Necessary and sufficient conditions for the Woods–Saxon well of radius 1 to bind in two dimensions

In the continuum in two dimensions, H = −∇² − g v(r) (ħ = 1, mass ½), with v(r) = 1/(1 + e^(r − 1)). For angular momenta m = 1, 2, 3, 4, 5, 6 and 10, bound the coupling at which the first bound state appears.

Bounds and their coefficients are rounded outwards (lower bounds down, sufficient couplings up). The table of lower bounds and the errors come from the printed numbers.

With t = ln r and λ = m, a sector binds exactly when some w(t), which stands for the radial function, has ∫(w′² + λ²w²) dt < g∫q w² dt, where q = r²v. Hölder's inequality and the sharp Sobolev inequality on the line then require g^p I(p) ≥ C(2λ)^(2p−1), with I(p) = ∫q^p dt and C = p^p Γ(p)²/((p − 1)^(p−1) Γ(2p)) (Glaser–Martin–Grosse–Thirring). p = 1 is Bargmann's condition.

I(1) = ∫ r/(1 + e^(r − 1)) dr ≈ 1.80629, so g ≥ 1.1072λ
I(5/4) = ∫ r^(3/2)/(1 + e^(r − 1))^(5/4) dr ≈ 1.64607, so g ≥ 1.7306λ^(6/5)
I(3/2) = ∫ r²/(1 + e^(r − 1))^(3/2) dr ≈ 1.53774, so g ≥ 1.9168λ^(4/3)
I(2) = ∫ r³/(1 + e^(r − 1))² dr ≈ 1.40436, so g ≥ 1.9487λ^(3/2)
I(3) = ∫ r⁵/(1 + e^(r − 1))³ dr ≈ 1.290741, so g ≥ 1.7734λ^(5/3)
I(4) = ∫ r⁷/(1 + e^(r − 1))⁴ dr ≈ 1.26631, so g ≥ 1.6175λ^(7/4)
I(6) = ∫ r¹¹/(1 + e^(r − 1))⁶ dr ≈ 1.33570, so g ≥ 1.4217λ^(11/6)
p → ∞ is Hardy's bound. q peaks at r ≈ 2.46, where dq/dr = 2r/(1 + e^(r − 1)) − r²e^(r − 1)/(1 + e^(r − 1))² vanishes, and q ≤ 1.1406 gives g ≥ 0.87673λ².

The resulting lower bounds on g are:
m | p = 1 | 5/4 | 3/2 | 2 | 3 | 4 | 6 | ∞
1 | 1.10 | 1.73 | 1.916 | 1.948 | 1.77 | 1.61 | 1.42 | 0.876
2 | 2.21 | 3.97 | 4.83 | 5.51 | 5.630 | 5.44 | 5.06 | 3.50
3 | 3.32 | 6.46 | 8.29 | 10.1 | 11.066 | 11.061 | 10.65 | 7.89
4 | 4.42 | 9.13 | 12.1 | 15.5 | 17.87 | 18.299 | 18.05 | 14.0
5 | 5.53 | 11.9 | 16.3 | 21.7 | 25.9 | 27.04 | 27.18 | 21.9
6 | 6.64 | 14.8 | 20.8 | 28.6 | 35.1 | 37.20 | 37.968 | 31.5
10 | 11.0 | 27.4 | 41.2 | 61.6 | 82.3 | 90.9 | 96.8 | 87.6

Any trial w gives a sufficient coupling, the left side's integral over the right's. Calogero's has a kink at r = R, and the Sobolev optimizers are smooth.
m = 1: min(r/R, R/r) with R = 2.3 gives 2/0.81222, or 2.47. sech(ln(r/2.2)) gives (8/3)/1.34488, or 1.983.
m = 2: min(r/R, R/r)² with R = 2.4 gives 4/0.49968, or 8.01. sech²(ln(r/2.3)) gives (32/5)/1.12046, or 5.712.
m = 3: min(r/R, R/r)³ with R = 2.4 gives 6/0.35509, or 16.9. sech²(3 ln(r/2.3)/2) gives (48/5)/0.859369, or 11.171.
m = 4: min(r/R, R/r)⁴ with R = 2.4 gives 8/0.27360, or 29.3. sech³(4 ln(r/2.4)/3) gives (512/35)/0.796864, or 18.358.
m = 5: min(r/R, R/r)⁵ with R = 2.4 gives 10/0.22190, or 45.1. sech⁵(ln(r/2.4)) gives (5120/231)/0.808983, or 27.40.
m = 6: min(r/R, R/r)⁶ with R = 2.4 gives 12/0.18636, or 64.4. sech⁵(6 ln(r/2.4)/5) gives (2048/77)/0.699678, or 38.014.
m = 10: min(r/R, R/r)¹⁰ with R = 2.5 gives 20/0.11319, or 176.7. sech⁸(5 ln(r/2.4)/4) gives (131072/2431)/0.548077, or 98.375.

A validated node count gives the true thresholds, and relative errors are measured from the middle of its interval. The table has them for the better upper bound and for the best finite p above. Its last columns share out the latter's loss, unless that is negligible, between the two inequalities, in the true state (uncertified).
m | between | upper bound's error | p | its error | Hölder's share | Sobolev's
1 | 1.9718 and 1.9719 | 0.57% | 2 | 1.2% | 71% | 29%
2 | 5.6792 and 5.6793 | 0.58% | 3 | 0.87% | 65% | 35%
3 | 11.1322 and 11.1323 | 0.35% | 3 | 0.60% | 64% | 36%
4 | 18.3351 and 18.3352 | 0.12% | 4 | 0.20% | 70% | 30%
5 | 27.289 and 27.290 | 0.40% | 6 | 0.40% | 57% | 43%
6 | 37.9970 and 37.9971 | 0.045% | 6 | 0.076% | 70% | 30%
10 | 98.3576 and 98.3577 | 0.018% | 6 | 1.6% | 54% | 46%